Rydberg blockade on a king's graph with vacancies (49 atoms), at detuning Δ = 0

49 atoms sit on a square grid of spacing 1 (dots are empty):
  1  2  3  4  5  .  6  7
  .  8  .  9 10 11 12  .
 13  . 14 15 16 17 18  .
 19 20 21 22 23 24 25 26
 27 28 29  . 30  .  .  .
  .  . 31 32  . 33 34  .
 35 36  . 37 38 39 40 41
 42 43 44 45 46 47 48 49
A radius of 1.6 blockades 122 pairs. No such pair may be doubly excited. In units of half the Rabi frequency, H = −Σ σˣᵢ − Δk on the allowed configurations, where k counts excited atoms and Δ = 0. Bound the lowest energy E₀.

Bounds, including those on Hψ/ψ, ⟨k⟩ and the cliques' levels, are rounded outwards (lower ones down, upper ones up). Widths come from the printed bounds.

Keeping the blockade only inside the cliques {1,2,8}, {3,4,9}, {5}, {6,7,12}, {10,11,16,17}, {13}, {14,15,21,22}, {18,25,26}, {19,20,27,28}, {23,24,30}, {29,31,32}, {33,34}, {35,36,42,43}, {37,44,45}, {38,39,46,47}, {40,41,48,49} enlarges the space, which can only lower the energy. Each clique is then a superatom whose drive grows as √size, with lowest level −√4 = −2, −√3 > −1.733, −√2 > −1.415 and −√1 = −1, so E₀ ≥ −6×2 − 7×1.733 − 1.415 − 2×1 = −27.546. Keeping it inside the larger parts {1…24} and {25…49}, with 8827 and 22,491 states, certified diagonalization gives E₀ ≥ −11.308 − 12.590 = −23.898.

Off-diagonal elements are ≤ 0, so E₀ ≥ min Hψ/ψ for any ψ > 0 (Barta). The N(k) configurations with k excitations leave at most F(k) atoms free to be excited. Take ψ = 0.57ᵏ. Then Hψ/ψ (last column) is lowest for an excited set that leaves the most free:
k | N | F | −k/0.57 − 0.57F ≥
0 | 1 | 49 | −27.93
1 | 49 | 46 | −27.98
2 | 1054 | 43 | −28.02
3 | 13,154 | 41 | −28.64
4 | 106,091 | 38 | −28.68
5 | 583,171 | 35 | −28.73
6 | 2,246,298 | 32 | −28.77
7 | 6,143,178 | 29 | −28.82
8 | 11,967,659 | 25 | −28.29
9 | 16,539,852 | 22 | −28.33
10 | 16,048,538 | 19 | −28.38
11 | 10,748,438 | 16 | −28.42
12 | 4,839,810 | 13 | −28.47
13 | 1,402,845 | 10 | −28.51
14 | 241,373 | 7 | −28.56
15 | 20,642 | 4 | −28.6
16 | 502 | 0 | −28.08
So this ψ gives E₀ ≥ −28.82. From above, ψ = 0.5ᵏ weights the rows by N×0.25ᵏ, mostly k = 2 (2.7%), k = 3 (8.4%), k = 4 (16.9%), k = 5 (23.2%), k = 6 (22.3%), k = 7 (15.3%), k = 8 (7.4%) and k = 9 (2.6%). The unrounded weights give ⟨k⟩ ≥ 5.454, so E₀ ≤ −(2/0.5)⟨k⟩ ≤ −21.81.

Now let ψ be any function of k. Barta gives E₀ ≥ −28.52 if every ratio r(k) = ψ(k+1)/ψ(k) has F(k)r(k) ≤ 28.52 − k/r(k−1). Rounding each down:
  r(0) = 28.52/49 → 0.582
  r(1) = (28.52 − 1/0.582)/46 → 0.5826
  r(2) = (28.52 − 2/0.5826)/43 → 0.5834
  r(3) = (28.52 − 3/0.5834)/41 → 0.5701
  then 0.5658, 0.5623, 0.5577, 0.5506, 0.5596, 0.5653, 0.57, 0.5763, 0.5921, 0.6564, 1.0273, 3.4796
and finally 28.52 − 16/3.4796 ≈ 24 ≥ 0. This is a tridiagonal eigenproblem with squared off-diagonals (k+1)F(k) = 49, 92, 129, 164, 190, 210, 224, 232, 225, 220, 209, 192, 169, 140, 105, 64. Rayleigh's upper bound replaces F(k) by its mean (k+1)N(k+1)/N(k), giving 49, 86.0, 112, 129, 137, 139, 134, 125, 112, 97.0, 81.0, 64.8, 49.0, 33.7, 19.2, 6.23.

Barta's and Rayleigh's bounds, each optimized separately, with parameters counted after symmetry and widths relative to the 21.84 that driving provably gains:
  ψ(k), from the two tridiagonal eigenvalues (16 parameters): [−28.52, −21.84], 31%
The larger parts do better from below, and narrow that to [−23.898, −21.84], 9.4%.

Elsewhere ψ(k) gives [−10.62, −9.57] at Δ = −4, [−48.99, −38.14] at Δ = 2 and [−323.12, −320.31] at Δ = 20. For large Δ the ends approach −16Δ − 64/Δ and −16Δ − 6.23/Δ.